Moment hierarchy for the spin-1 Heisenberg model on a four-coordinated cubic net, J = (1, 1)

Spins 1 sit on an infinite four-coordinated cubic net. Its 3D cell has twelve sites (A1 to A12), and A3(0,−1,0) is A3 shifted by (0,−1,0) cells. Each cell's 24 bonds form two symmetry classes:
class 1, J₁ = 1: A1–A2, A1–A3(0,−1,0), A2–A3, A4–A7, A4–A9(−1,0,0), A5–A8, A5–A10, A6–A11, A6–A12(0,0,1), A7–A9, A8–A10(−1,−1,−1), A11–A12 (making chains)
class 2, J₂ = 1: A1–A5, A1–A5(−1,0,−1), A2–A6, A2–A6(0,−1,−1), A3–A4, A3–A4(1,1,0), A7–A11, A7–A11(1,0,1), A8–A9, A8–A9(0,−1,−1), A10–A12(2,0,1), A10–A12(1,−1,1) (making chains)
H = Σ J Sᵢ·Sⱼ counts each bond once, with ħ = 1. Bound the ground-state energy per site, e.

Bounds and proved ranges are rounded outwards (lower ends down, upper ends up), and a tiny safety margin can shift even round values. Gaps and percentages come from the printed numbers.

Let c₁, c₂ be the means of ⟨S·S⟩ over each class. Then e = c₁ + c₂. Squares give a first bound. Their four-spin terms cancel by S×S = iS, and an unbonded pair is given its extreme S·S.
Let S be A1's spin, and L₁ the sum over A2, A3(0,−1,0) and L₂ the sum over A5, A5(−1,0,−1). For U = −5S − L₁ − L₂ + iS×(L₁ + L₂) and V = 5 + S·(L₁ + L₂),
  0 ≤ U†·U + V² = 75 + 27S·L₁ + 27S·L₂ + 3L₁² + 6L₁·L₂ + 3L₂².
On average S·L₁ = 2c₁, S·L₂ = 2c₂, L₁² ≤ 6, L₁·L₂ ≤ 4 and L₂² ≤ 6, so 54c₁ + 54c₂ ≥ −135.
Multiplying by 1/54 gives e ≥ −2.5000.

Any state bounds e from above. These repeat a unit along the given cell vectors, perhaps with commuting or disjoint gates on top, so that interval arithmetic can evaluate them on the infinite lattice.
optimized unit | repeated by | e ≤
24 unentangled spins | (1,1,0) (1,0,1) (0,1,1) | −2 + 10⁻⁶
24 spins with 48 commuting gates exp(−iθSᶻSᶻ), one a bond, in local axes | (1,1,0) (1,0,1) (0,1,1) | −2.2649
one 10-site, one 8-site and one 6-site cluster | (1,1,0) (1,0,1) (0,1,1) | −2.1448
one 10-site, one 8-site and one 6-site cluster joined by eight 3-site gates | (1,1,0) (1,0,1) (0,1,1) | −2.2380

The matrix ⟨P†Q⟩ over any list of operators is positive semidefinite in every state. A ground state averaged over symmetries keeps its energy, so entries can be equated under translations and 24 point operations, and many vanish or coincide by spin symmetries and time reversal. Optimizing over the remaining entries, or moments, is a semidefinite program, whose dual certificate is verified in interval arithmetic. The list is centred on A1, with 1 included, and reach is the sum of an operator's sites' distances from the centre, in bonds. For example, with A1, A2, A5 as sites 0 to 2, the matrix's real part, summed over components, includes
P \ Q | S₀ | S₁ | S₂ | iS₀×S₁ | iS₀×S₂
S₀ | 2 | c₁ | c₂ | −c₁ | −c₂
S₁ | c₁ | 2 | ⟨S₁·S₂⟩ | c₁ | 0
S₂ | c₂ | ⟨S₁·S₂⟩ | 2 | 0 | c₂
iS₀×S₁ | −c₁ | c₁ | 0 | 4 − c₁ − ⟨(S₀·S₁)²⟩ | 2⟨S₁·S₂⟩ − Re⟨(S₀·S₁)(S₀·S₂)⟩
iS₀×S₂ | −c₂ | 0 | c₂ | 2⟨S₁·S₂⟩ − Re⟨(S₀·S₁)(S₀·S₂)⟩ | 4 − c₂ − ⟨(S₀·S₂)²⟩

rung | operators added (how many) | moments | e ≥ | relative gap to −2.2649 | uncertified c₁, c₂ | seconds
1 | Sᵢ to reach 1 (5) | 6 | −4.0001 | 77% | −2.00, −2.00 | <0.1
2 | Sᵢ to reach 3 (51) | 174 | −4.0001 | 77% | −2.00, −2.00 | <0.1
3 | Sᵢ·Sⱼ on bonds to reach 5 (52) | 469 | −4.0001 | 77% | −2.00, −2.00 | <0.1
4 | Sᵢ×Sⱼ on bonds to reach 3 (16) | 553 | −2.4125 | 6.5% | −1.21, −1.21 | 0.2
5 | rank-2 SᵢSⱼ on bonds to reach 3 (16) | 553 | −2.4125 | 6.5% | −1.21, −1.21 | 0.2
6 | products of spins two steps apart to reach 2 (54) | 1101 | −2.3611 | 4.2% | −1.18, −1.18 | 0.6
7 | three-spin products to reach 2 (24) | 1274 | −2.3580 | 4.1% | −1.18, −1.18 | 0.6
8 | Sᵢ to reach 4 (133); Sᵢ×Sⱼ on bonds to reach 5 (52); rank-2 SᵢSⱼ on bonds to reach 5 (52); three-spin products to reach 3 (72) | 4432 | −2.3322 | 3.0% | −1.17, −1.17 | 16
Rank 2 is the symmetric traceless part of the tensor product, and pairs two steps apart get all three products. Three-spin products live on connected triples, as Sᵢ(Sⱼ·Sₖ) and Sᵢ·(Sⱼ×Sₖ). The levels of a two-arm star require 2c₁ ≥ −3, but rungs 1, 2 and 3 have −4.00, −4.00 and −4.00. Rung 4 has −2.42.

Starting from rung 7's −2.3580, each group of operators is either dropped or extended by one shell, and the extensions' gains were used to choose rung 8:
operators | e ≥ if dropped | next reach (how many) | moments | e ≥ if extended
Sᵢ | −2.5103 | 4 (133) | 2289 | −2.3467
Sᵢ·Sⱼ on bonds | −2.3868 | 7 (152) | 2505 | −2.3579
Sᵢ×Sⱼ on bonds | −2.4455 | 5 (52) | 2184 | −2.3480
rank-2 SᵢSⱼ on bonds | −2.3580 | 5 (52) | 2184 | −2.3580
products of spins two steps apart | −2.3979 | not run | – | –
three-spin products | −2.3611 | 3 (72) | 2006 | −2.3564
Dropping Sᵢ costs most, 0.1523 or 164% of that rung's gap. Of the extensions that were run, that of Sᵢ gains most, 0.0113 or 12% of that rung's gap.

Rung 8 raises the −2.5000 worked out above to −2.3322, with a separate certificate that isn't printed. So −2.3322 ≤ e ≤ −2.2649, which is 0.2649 to 0.3322 below the unentangled state's −2. Quantum Monte Carlo on 768 sites at temperature 1/20 gives an uncertified −2.3009 ± 0.0005, 47% of the way from the lower bound to the upper. Minimizing and maximizing a mean under rung 7 and e ≤ −2.2649 bounds it too.
symmetry-averaged mean | rung 8, uncertified | best trial state | proved range
c₁ | −1.166 | −1.132 | −1.333 to −0.931
c₂ | −1.166 | −1.132 | −1.334 to −0.932
S·S on A1–A8 (2 steps) | 0.874 | not run | 0.612 to 0.992
S·S on A1–A3 (2 steps) | 0.870 | not run | 0.472 to 0.998
S·S on A1–A9 (3 steps) | −0.874 | not run | −1.259 to −0.372
S·S on A1–A4 (3 steps) | −0.847 | not run | −1.153 to −0.349
S·S on A1–A7 (4 steps) | 0.842 | not run | not run

At other values of J₂, rung 7 and a state with commuting gates, its repeating unit and angles chosen afresh for each row, give these bounds, beside the rung's uncertified means:
J₂ | e ≥ | e ≤ | relative gap | c₁ | c₂ | S·S on A1–A8
0.25 | −1.5735 | −1.4856 | 5.9% | −1.37 | −0.80 | 0.72
0.5 | −1.8039 | −1.7253 | 4.6% | −1.30 | −1.01 | 0.85
0.75 | −2.0707 | −1.9876 | 4.2% | −1.23 | −1.11 | 0.88
1.25 | −2.6585 | −2.5525 | 4.2% | −1.13 | −1.22 | 0.89
1.5 | −2.9686 | −2.8473 | 4.3% | −1.09 | −1.26 | 0.88
2 | −3.6079 | −3.4507 | 4.6% | −1.01 | −1.30 | 0.85